Casimir inequalities for a spin-(3/2, ½, ½, 3/2) Heisenberg strip with four sites and one hexagon per cell

Each cell n ∈ ℤ has spins aₙ, bₙ, cₙ and dₙ of lengths 3/2, ½, ½ and 3/2 (ħ = 1), and

H = Σₙ [aₙ·bₙ + cₙ·aₙ₊₁ + aₙ·aₙ₊₁ + bₙ·dₙ + dₙ·cₙ₊₁].

Bound the ground-state energy per cell, e, in exact rationals by adding angular momenta.

Bounds are rounded outwards (lower ones down, upper ones up), but a fraction's decimal after ≈ is rounded to the nearest. The gap and percentages come from the printed bounds, and the one after “at most” is rounded up.

Averaged over n, let x = ⟨aₙ·bₙ + cₙ·aₙ₊₁⟩/2, y = ⟨aₙ·aₙ₊₁⟩ and z = ⟨bₙ·dₙ + dₙ·cₙ₊₁⟩/2, so that e = 2x + y + 2z. A block here is two groups of spins, with one coupling inside each and one between them. The pairs in a group of total length A add up to [A(A + 1) − Σs(s + 1)]/2, and groups of lengths A ≥ B have a scalar product in [−B(A + 1), AB]. A block's lowest level, averaged over its images under the lattice's symmetries, is a linear inequality on the means, and a linear program combines these.

Single bonds give x ≥ −5/4, y ≥ −15/4 and z ≥ −5/4, so e ≥ −5/2 − 15/4 − 5/2 = −35/4 = −8.75.

Blocks of three spins:
- b₁·(a₁ + d₁) ≥ −½×(3 + 1), so x + z ≥ −2 (the last optimum had −5/2).
- a₂·(a₁ + a₃) ≥ −3/2×(3 + 1), so y ≥ −3 (was −15/4).
Then e = 2(x + z) + y ≥ −4 − 3 = −7. An optimal point is x = −5/4, y = −3, z = −3/4. Such blocks of four, five or six gain nothing in x, y and z alone.

All two-group blocks of up to six among nine consecutive spins (ordered a₁, b₁, c₁, d₁, a₂, …), with 21 unknowns, stay at −7.

From above, take products of blocks in which two groups at full length are coupled to their least total spin. The projection theorem gives the moments, and a bond between blocks has their product. Periods of 1 and 2 cells were searched.
- Single spins, repeated every two cells: point a₁, c₁, d₁, b₂ up and b₁, a₂, c₂, d₂ down. Then x = −3/4, y = −9/4 and z = −3/4, so e ≤ −21/4 = −5.25.
- Pairs: nothing lower was found.
- Up to five spins, repeated every two cells: couple a₁ + d₁ (spin 3) with b₁ to total spin 5/2, pointing up, so that, for example, ⟨a₁·b₁⟩ = −1, ⟨aᶻ₁⟩ = 10/7 and ⟨bᶻ₁⟩ = −5/14; likewise a₂ + d₂ with b₂, pointing down; point c₁ up and c₂ down. Then x = (−2×1 − 2×5/7)/4 = −6/7, y = −100/49 and z = (−2×1 − 2×5/7)/4 = −6/7, so e ≤ −268/49 ≈ −5.4694.

Numerically, weighted clusters of 9 spins certify e ≥ −7.126 (0.2 s for the best cluster tried), and a matrix-product state of bond dimension 32 certifies e ≤ −6.413 (2 s). The gap between the rational bounds −7 and −268/49 is 1.53, about 24% of |e| ≈ 6.413. By the numerical bounds, the rational lower bound's own error is at most 39% of that gap.

The matrix-product state has x = −0.803, y = −2.635 and z = −1.086 (uncertified). Its excess over −7, which includes its own error, is the sum of each inequality's slack times its multiplier:

inequality | slack | multiplier | product
x + z ≥ −2 | 0.111 | 2 | 0.222
y ≥ −3 | 0.365 | 1 | 0.365

These products, from the rounded means, add up to 0.587.

With coupling J on the z bonds, e = 2x + y + 2Jz. Other blocks then matter too:
- a₂·(a₁ + c₁ + b₂ + a₃) ≥ −3/2×(4 + 1), so x + y ≥ −15/4.

J | optimal x, y, z | e ≥
0 to 1/2 | −5/4, −5/2, −3/4 | −5 − (3/2)J
1/2 to 4 | −3/4, −3, −5/4 | −9/2 − (5/2)J